The best shape of cluster for the infinite-U Hubbard model on the two-leg ladder at n = 5/6

Spin-½ electrons move on an infinite one-dimensional lattice with sites A and B in each cell, and the operators c are projected so that no site is doubly occupied. Each cell's bonds, with the far end's cell offset in brackets, are of two types:
  α (legs): A–A(1), B–B(1), with t = 1
  β (rungs): A–B, with t = 0.5
Each site has three bonds.

  H = −Σ_bonds t T_ij,

with T_ij = Σ_σ (c†_iσ c_jσ + h.c.) and n_i = n_i↑ + n_i↓. There are n = 5/6 electrons per site, or 5/3 per cell, and e is the ground-state energy per site.

Which of these clusters of eight sites gives the highest lower bound on e? Sites are named by position, so B1 is site B of cell 1.
  (a) A0 B0 A1 A2 B2 B3 A4 B4
  (b) A0 B0 A1 A2 A3 A4 B4 B5
  (c) A0 B0 A1 A2 A3 A4 B4 A5
  (d) A0 A1 B1 B2 B3 B4 B5 B6
  (e) A0 A1 A2 A3 B3 A4 A5 A6
  (f) A0 B0 A1 B1 A2 B2 A3 A4
  (g) A0 A1 B1 A2 B2 A3 B3 A4
  (h) A0 A1 B1 A2 B2 A3 B3 B4
  (i) A0 B0 A1 B1 A2 B2 A3 B3

Bounds are rounded outwards (lower ones down, upper ones up). Gaps come from the printed numbers.

Averaging a ground state over the lattice's symmetries keeps its energy and gives equivalent terms equal means. All sites are equivalent. So if a cluster operator h has the same total coefficient, for each type of term, as one cell of H − μ Σ n_i, then 2e − (5/3)μ = ⟨h⟩, which is at least the lowest level λ of h over all sectors of particle number and Sᶻ. Each bound has its own best μ, and a cluster's means refer to a mixture of the lowest states of h with the right density. A cell has two α bonds and one β bond, so with the sites numbered as listed, equal weights are:
cluster | bonds | shape | weight of a bond (α, β) | of a site
(a) | α 13 34 56 68, β 12 45 78 | path | 1/2, 1/3 | 1/4
(b) | α 13 34 45 56 78, β 12 67 | path | 2/5, 1/2 | 1/4
(c) | α 13 34 45 56 68, β 12 67 | tree | 2/5, 1/2 | 1/4
(d) | α 12 34 45 56 67 78, β 23 | path | 1/3, 1 | 1/4
(e) | α 12 23 34 46 67 78, β 45 | tree | 1/3, 1 | 1/4
(f) | α 13 24 35 46 57 78, β 12 34 56 | two 4-rings, two dangling sites | 1/3, 1/3 | 1/4
(g) | α 12 24 35 46 57 68, β 23 45 67 | two 4-rings, two dangling sites | 1/3, 1/3 | 1/4
(h) | α 12 24 35 46 57 78, β 23 45 67 | two 4-rings, two dangling sites | 1/3, 1/3 | 1/4
(i) | α 13 24 35 46 57 68, β 12 34 56 78 | three 4-rings | 1/3, 1/4 | 1/4

Upper bounds come from trial states. Uncorrelated sites, filled at random, have energy 0. A Fermi sea with one fixed spin direction on each site (a net spin of 0.42 per site) gives e ≤ −0.3589. Matrix-product states of bond dimension 16, 40 and 100 give e ≤ −0.3589, −0.3593 and −0.3596. A gap is the distance from a lower bound to −0.3596, relative to the energy 0.3596 gained over the uncorrelated sites.

Each bound is at its best μ. N lists the particle numbers in one optimal mixture, with uncertified probabilities.
cluster | equal weights | optimized weights | gap | N | seconds
(a) | −0.4955 | −0.4065 | 13% | 6 (0.33), 7 (0.67) | 0.8
(b) | −0.4433 | −0.4050 | 13% | 6 (0.33), 7 (0.67) | 0.3
(c) | −0.4630 | −0.4037 | 12% | 6 (0.33), 7 (0.67) | 0.3
(d) | −0.4423 | −0.4052 | 13% | 6 (0.33), 7 (0.67) | 0.3
(e) | −0.4505 | −0.4029 | 12% | 6 (0.33), 7 (0.67) | 0.5
(f) | −0.4163 | −0.3911 | 8.8% | 6 (0.33), 7 (0.67) | 0.8
(g) | −0.4196 | −0.3886 | 8.1% | 6 (0.33), 7 (0.67) | 0.6
(h) | −0.4211 | −0.3904 | 8.6% | 6 (0.33), 7 (0.67) | 0.7
(i) | −0.4119 | −0.3880 | 7.9% | 6 (0.33), 7 (0.67) | 0.4

Cluster (i) is best either way. Here a cluster with more bonds always gives the better optimized bound. Reweighting helps (a) most, by 0.0890.

The weights of (a), at μ = 2.21, round to
  h = −0.85(T_13 + T_68)/2 − 1.15(T_34 + T_56)/2 − 0.2(T_12 + T_78)/2 − 0.3 T_45 − 0.91(n_1 + n_8)/2 − 0.13(n_2 + n_7)/2 − 1.84(n_3 + n_6)/2 − 1.54(n_4 + n_5)/2.
With 0, 1, 2, … electrons the lowest levels are about 0.00, −1.65, −3.09, −3.81, −4.28, −4.43, −4.495, −4.497, −4.42. The proved minimum gives e ≥ [−4.4967 + 2.21 × 5/3]/2 ≥ −0.4067. A separate certificate, not shown, has less rounded coefficients, and its own minimum over all particle numbers gives −0.4065.

For (i), at μ = 1.78, h is the sum over rows of the coefficient times the average of the operators.
operators | equal share | mean at equal shares (uncertified) | optimized coefficient, rounded
T_ij on α bonds, total −2:
  T_13, T_24, T_57, T_68 | 2/3 | 0.30 | −1.01
  T_35, T_46 | 1/3 | 0.45 | −0.99
T_ij on β bonds, total −0.5:
  T_12, T_78 | 1/2 | 0.16 | −0.12
  T_34, T_56 | 1/2 | 0.34 | −0.38
n_i, total −3.56:
  n_1, n_2, n_7, n_8 | 1/2 | 0.90 | −0.66
  n_3, n_4, n_5, n_6 | 1/2 | 0.76 | −2.9
The levels are about 0.00, −1.46, −2.63, −3.15, −3.51, −3.67, −3.744, −3.742, −3.56. The proved minimum gives e ≥ [−3.7436 + 1.78 × 5/3]/2 ≥ −0.3885. A separate certificate with less rounded coefficients gives −0.3880. Equal weights let ⟨T_34⟩ exceed ⟨T_12⟩ by 0.18, and the optimum brings both to about 0.26.

The gap 0.0284 of (i) splits among the terms of H by the difference of their uncertified means:
term | coefficient per site | mean in the bound | in the best trial state | part of the gap
T_ij on α bonds | −1 | 0.3224 | 0.2895 | 0.033
T_ij on β bonds | −0.25 | 0.2622 | 0.2807 | −0.005

Two shapes can share H, each adding its own λ. Pairing (i) with (a), (b), (c), (d), (e), (f), (g) or (h) gains nothing at this precision.

Result: −0.3880 ≤ e ≤ −0.3596, a gap of 7.9%. The lower bound comes from the separate certificate for cluster (i).